Random springs in a harmonic square brush: the zero-point energy

Atoms of mass 1 (A) and 1/4 (B) on the infinite square brush (a square lattice of A sites, each with one B site hanging from it) have one displacement x each. An A site (1/2 of all) has 4 square bonds and 1 pendant bond, and a B site has 1 pendant bond. A bond costs ½K(x_i − x_j)², with K = 1 (square) and 2 (pendant). Independently, with probability 1/4, each pendant bond has its stiffness multiplied by 4.
Bound the quantum ground-state energy per atom, e, with ħ = 1.

Bounds and ranges, including those in percent, are rounded outwards (lower ends down, upper ends up). Gaps and other percentages come from the printed bounds.

Let ξ = 1 or 4 be the factor on a pendant bond's stiffness, so that ξ_k = ⟨ξᵏ⟩ = 7/4, 19/4, 67/4, 259/4. With D the force-constant matrix in mass-weighted coordinates, e = ½ tr √D per atom. This is 1.2384613 to 1.2384928 if every ξ = 1, and 2.0216176 to 2.0216702 if every ξ = 4. It is jointly concave in the ξ's and, as a trace norm, jointly convex in their square roots. By Jensen's inequality, the uniform crystal with ξ = 7/4 gives e ≤ 1.490535, and that with ξ = 25/16 = ⟨√ξ⟩² gives e ≥ 1.433511. Raising one ξ lowers D^(−1/2), and with it the slope of e in any other, so e is also concave in the probability. Two pure domains thus give e ≥ 3/4 × 1.2384613 + 1/4 × 2.0216176 ≥ 1.434250.

At most μ₀ = 1 mode per atom can have ω > 0. The moments μ_k = tr Dᵏ per atom are sums over closed walks on the springs. Staying on one has the weight K(1/m_i + 1/m_j), and stepping to another at the same atom ±K/m. Using one pendant bond j times brings a factor ξ_j:
μ₁ = 2 + 5ξ₁ = 43/4
μ₂ = 10 + 8ξ₁ + 50ξ₂ = 523/2
μ₃ = 56 + 60ξ₁ + 120ξ₂ + 500ξ₃ = 9106
μ₄ = 338 + 448ξ₁ + 864ξ₂ + 16ξ₁² + 1600ξ₃ + 5000ξ₄ = 355825

Now 2e sums ω over the modes, and μ_k sums ω²ᵏ. By Hölder's inequality, e ≤ ½√(μ₀μ₁) ≤ 1.6394 and e ≥ ½√(μ₁³/μ₂) ≥ 1.0898. Polynomials that are nonnegative for ω ≥ 0 and have no odd power beyond ω, summed over the modes, do better:
(ω − 2)²(ω − 6)²(ω² + 16ω + 76) = ω⁶ − 92ω⁴ + 3760ω² − 12288ω + 10944 ≥ 0, so 24576e ≤ 10944μ₀ + 3760μ₁ − 92μ₂ + μ₃, or e ≤ 1.4817.
ω(ω − 3)²(ω − 6)²(11ω³ + 198ω² + 1251ω + 2916) = 11ω⁸ − 1026ω⁶ + 33291ω⁴ − 539460ω² + 944784ω ≥ 0, so 1889568e ≥ 539460μ₁ − 33291μ₂ + 1026μ₃ − 11μ₄, or e ≥ 1.3348.

Such polynomials with n double roots need the moments up to μ_2n, and the best roots are Gauss nodes. The moments are exact, from an expansion in the fluctuations of ξ with the listed number of terms.
n | μ_2n/μ_(2n−1) | terms | e ≥ | e ≤ | gap/upper bound | seconds from n − 1 to n
2 | 39.1 | 44 | 1.349 | 1.476 | 8.6% | 0.003
3 | 40.8 | 156 | 1.4187 | 1.4410 | 1.5% | 0.004
4 | 40.9 | 472 | 1.4225 | 1.4383 | 1.1% | 0.005
5 | 40.9 | 1392 | 1.4277 | 1.4364 | 0.61% | 0.01
6 | 40.9 | 4018 | 1.4310 | 1.4355 | 0.31% | 0.02
8 | 40.9 | 31364 | 1.43269 | 1.43479 | 0.15% | 0.2
10 | 40.9 | 235596 | 1.43326 | 1.43455 | 0.090% | 2
12 | 40.9 | 1728795 | 1.433760 | 1.434424 | 0.046% | 11
The moments haven't caught up with the lower bound from uniform crystals, and 1.434250 ≤ e ≤ 1.434424.

The random mixture lies at most 0.013% above two pure domains. At other probabilities, with n = 11 or the domains for the lower bound:
probability | μ₁ | μ₂ | e ≥ | e ≤ | excess over domains
0.1 | 8.5 | 145.4 | 1.316776 (domains) | 1.317001 | at most 0.018%
0.5 | 14.5 | 455 | 1.630039 (domains) | 1.630280 | at most 0.015%
0.75 | 18.25 | 648.5 | 1.825828 (domains) | 1.826060 | at most 0.013%
0.9 | 20.5 | 764.6 | 1.943301 (domains) | 1.943520 | at most 0.012%